Forces and potentials from energy bounds for ¹A₁, ³A₁ and ³B₂ in BeH₃⁵⁺ (triangle with a long tail, R = 1.25 bohr)

Two electrons move in the continuum around fixed nuclei: H(1), H(2) and Be form an equilateral triangle of side R, and H(3) is a distance 2R beyond Be, on the line from the triangle's centre, where R = 1.25. In atomic units Ĥ = h₁ + h₂ + 1/r₁₂, with h = −∇²/2 − 1/r_H(1) − 1/r_H(2) − 4/r_Be − 1/r_H(3). Energies omit the nuclear repulsion, 1/1.25 + 2·4/1.25 + 4/2.5 + 2·1/3.637 ≈ 9.350. The point group is C2v, with H(1) at (0, 0.63, −1.13), H(2) at (0, −0.63, −1.13), Be at (0, 0, −0.05) and H(3) at (0, 0, 2.45). In each of the sectors ¹A₁ (totally symmetric), ³A₁ and ³B₂ (transforming like y), the levels are E₀ ≤ E₁ ≤ …, with each multiplet counted once. What does an enclosure of E₀ prove about the exact state?

Bounds are rounded outwards (lower ones and ρ down, upper ones up), and the factor 2λ + 2c − s is rounded up. Relative widths come from the printed numbers.

Certified lower bounds on the levels of h include −10.010 (1a₁), −4.581 (2a₁), −3.948 (1b₂), −3.536 (3a₁), −2.550 (2b₂), −2.548 (4a₁) and −2.037 (3b₂). Their sums bound the levels of Ĥ, as the repulsion is positive. Bazley's projection, 1/r₁₂ ≥ (Q r₁₂ Q)⁻¹ with Q spanned by the pairs of 28 orbitals, restores part of it:

sector | some low configurations without repulsion | Bazley's E₀ ≥ | Bazley's E₁ ≥
¹A₁ | (1a₁)² −20.020, 1a₁ 2a₁ −14.591, 1a₁ 3a₁ −13.546 | −17.868 | −13.594
³A₁ | 1a₁ 2a₁ −14.591, 1a₁ 3a₁ −13.546, 1a₁ 4a₁ −12.558 | −13.718 | −12.766
³B₂ | 1a₁ 1b₂ −13.958, 1a₁ 2b₂ −12.560, 1a₁ 3b₂ −12.047 | −13.060 | −11.915

A normalized ψ of K correlated Gaussians has λ = ⟨Ĥ⟩ and r = (Ĥ − λ)ψ. Even with half its kinetic energy, h is certified to stay above −19.8. So with T the electrons' kinetic energy and any s > 0, Ĥ + c ≥ (T + s)/2 for c = 39.6 + s/2. Given ρ ≤ E₁ and μ ≥ ⟨r|(Ĥ + c)⁻¹|r⟩, the weighted Temple inequality bounds λ − E₀ by ε = μ(ρ + c)/(ρ − λ). Where Bazley's bound on E₀ is closer, ε is the distance to that. The part χ of ψ orthogonal to the exact state lies above ρ and has ⟨χ|Ĥ − E₀|χ⟩ ≤ ε, so ‖χ‖² ≤ b = ε/(ρ − λ) and ⟨χ|T|χ⟩ ≤ τ = 2ε + (2λ + 2c − s)b. By hydrogen's inequality ⟨χ|1/r|χ⟩ ≤ ‖χ‖‖∇χ‖, its 1/r₁₂ is at most √(bτ), and its Σ1/r over both electrons twice that. For an operator A ≥ 0, √⟨A⟩ obeys the triangle inequality, so the exact mean lies between the two values (√⟨ψ|A|ψ⟩ ± √⟨χ|A|χ⟩)², once the larger is divided by 1 − b. Each step is rounded outwards, with μ covering the rounding of λ, and each ± has one more unit in its last digit for the rounding of the root before it.

¹A₁ has ρ = −13.594, s = 10 and c = 44.6. Some smaller bases give:

K | λ | μ | ε | b | τ | √(T in ψ) ± √τ | exact T
16 | −17.6799 | 0.00495 | 0.0376 | 0.00921 | 0.480 | 3.687 ± 0.694 | [8, 20]
32 | −17.68190 | 0.000493 | 0.00374 | 0.000915 | 0.0476 | 3.687 ± 0.220 | [12.0, 15.3]
64 | −17.682088 | 3.67×10⁻⁵ | 0.000279 | 6.83×10⁻⁵ | 0.00356 | 3.6865 ± 0.0598 | [13.15, 14.04]

At K = 128 (17 s), λ = −17.6821012 and μ = 2.90×10⁻⁶. Rounding up, ε = 0.0000220, b = 0.0000220/4.0881012 = 5.39×10⁻⁶, τ = 2·0.0000220 + 43.84·5.39×10⁻⁶ = 0.000281 and √(bτ) = 3.90×10⁻⁵.

A | mean in ψ | its root ± √(bound in χ) | exact mean | relative width
T | 13.59013 | 3.6865 ± 0.0169 | [13.46, 13.72] | 1.9%
1/r₁₂ | 2.180500 | 1.47665 ± 0.00626 | [2.162, 2.200] | 1.7%
Σ1/r_H(1) | 1.633898 | 1.27824 ± 0.00885 | [1.611, 1.657] | 2.8%
Σ1/r_Be | 7.348173 | 2.71075 ± 0.00885 | [7.300, 7.397] | 1.3%
Σ1/r_H(3) | 0.792242 | 0.89008 ± 0.00885 | [0.776, 0.809] | 4.2%

³A₁ has ρ = −12.766, s = 10 and c = 44.6. Some smaller bases give:

K | λ | μ | ε | b | τ | √(T in ψ) ± √τ | exact T
32 | −13.7064 | 0.00222 | 0.0116 | 0.0124 | 0.666 | 3.196 ± 0.818 | [5, 17]
64 | −13.70739 | 0.000231 | 0.00782 | 0.00831 | 0.447 | 3.196 ± 0.670 | [6.3, 15.1]
128 | −13.707487 | 2.67×10⁻⁵ | 0.000903 | 0.000960 | 0.0516 | 3.196 ± 0.229 | [8.8, 11.8]

At K = 256 (64 s), λ = −13.707496 and μ = 4.55×10⁻⁶. Rounding up, ε = 0.000154, b = 0.000154/0.941496 = 0.000164, τ = 2·0.000154 + 51.79·0.000164 = 0.00881 and √(bτ) = 0.00121.

A | mean in ψ | its root ± √(bound in χ) | exact mean | relative width
T | 10.21691 | 3.1964 ± 0.0940 | [9.6, 10.9] | 13%
1/r₁₂ | 0.84589 | 0.9197 ± 0.0349 | [0.78, 0.92] | 17%
Σ1/r_H(1) | 2.07540 | 1.4406 ± 0.0493 | [1.93, 2.23] | 14%
Σ1/r_Be | 4.98194 | 2.2320 ± 0.0493 | [4.76, 5.21] | 9.0%
Σ1/r_H(3) | 0.69174 | 0.8317 ± 0.0493 | [0.61, 0.78] | 25%

³B₂ has ρ = −11.915, s = 10 and c = 44.6. Some smaller bases give:

K | λ | μ | ε | b | τ | √(T in ψ) ± √τ | exact T
32 | −13.0488 | 0.00177 | 0.0112 | 0.00988 | 0.548 | 3.140 ± 0.742 | [5.7, 15.3]
64 | −13.04957 | 0.000210 | 0.00605 | 0.00534 | 0.296 | 3.140 ± 0.546 | [6.7, 13.7]
128 | −13.04964 | 3.93×10⁻⁵ | 0.00114 | 0.00101 | 0.0560 | 3.140 ± 0.238 | [8.4, 11.5]

At K = 256 (63 s), λ = −13.049658 and μ = 1.06×10⁻⁵. Rounding up, ε = 0.000306, b = 0.000306/1.134658 = 0.000270, τ = 2·0.000306 + 53.11·0.000270 = 0.0150 and √(bτ) = 0.00202.

A | mean in ψ | its root ± √(bound in χ) | exact mean | relative width
T | 9.8582 | 3.140 ± 0.124 | [9.0, 10.7] | 17%
1/r₁₂ | 0.85700 | 0.9257 ± 0.0451 | [0.77, 0.95] | 21%
Σ1/r_H(1) | 1.73475 | 1.3171 ± 0.0637 | [1.57, 1.91] | 20%
Σ1/r_Be | 4.89117 | 2.2116 ± 0.0637 | [4.61, 5.18] | 12%
Σ1/r_H(3) | 0.73071 | 0.8548 ± 0.0637 | [0.62, 0.85] | 31%

The total energy E is E₀ ∈ [λ − ε, λ] plus the centres' own [9.3499, 9.3500]. The virial theorem gives the force on a uniform stretch, −R dE/dR = E + ⟨T⟩:

state | E | E + ⟨T⟩ | dE/dR | the frame tends to
¹A₁ | [−8.3323, −8.3321] | [5.1277, 5.3879] | [−4.32, −4.10] | expand
³A₁ | [−4.3578, −4.3574] | [5.2422, 6.5426] | [−5.3, −4.1] | expand
³B₂ | [−3.7001, −3.6996] | [5.2999, 7.0004] | [−5.7, −4.2] | expand

The exact means are ordered (with overlapping ones in braces) as follows.
T: {³B₂, ³A₁} < ¹A₁
1/r₁₂: {³B₂, ³A₁} < ¹A₁
Σ1/r_H(1): {³B₂, ¹A₁} < ³A₁
Σ1/r_Be: {³B₂, ³A₁} < ¹A₁
Σ1/r_H(3): {³A₁, ³B₂, ¹A₁}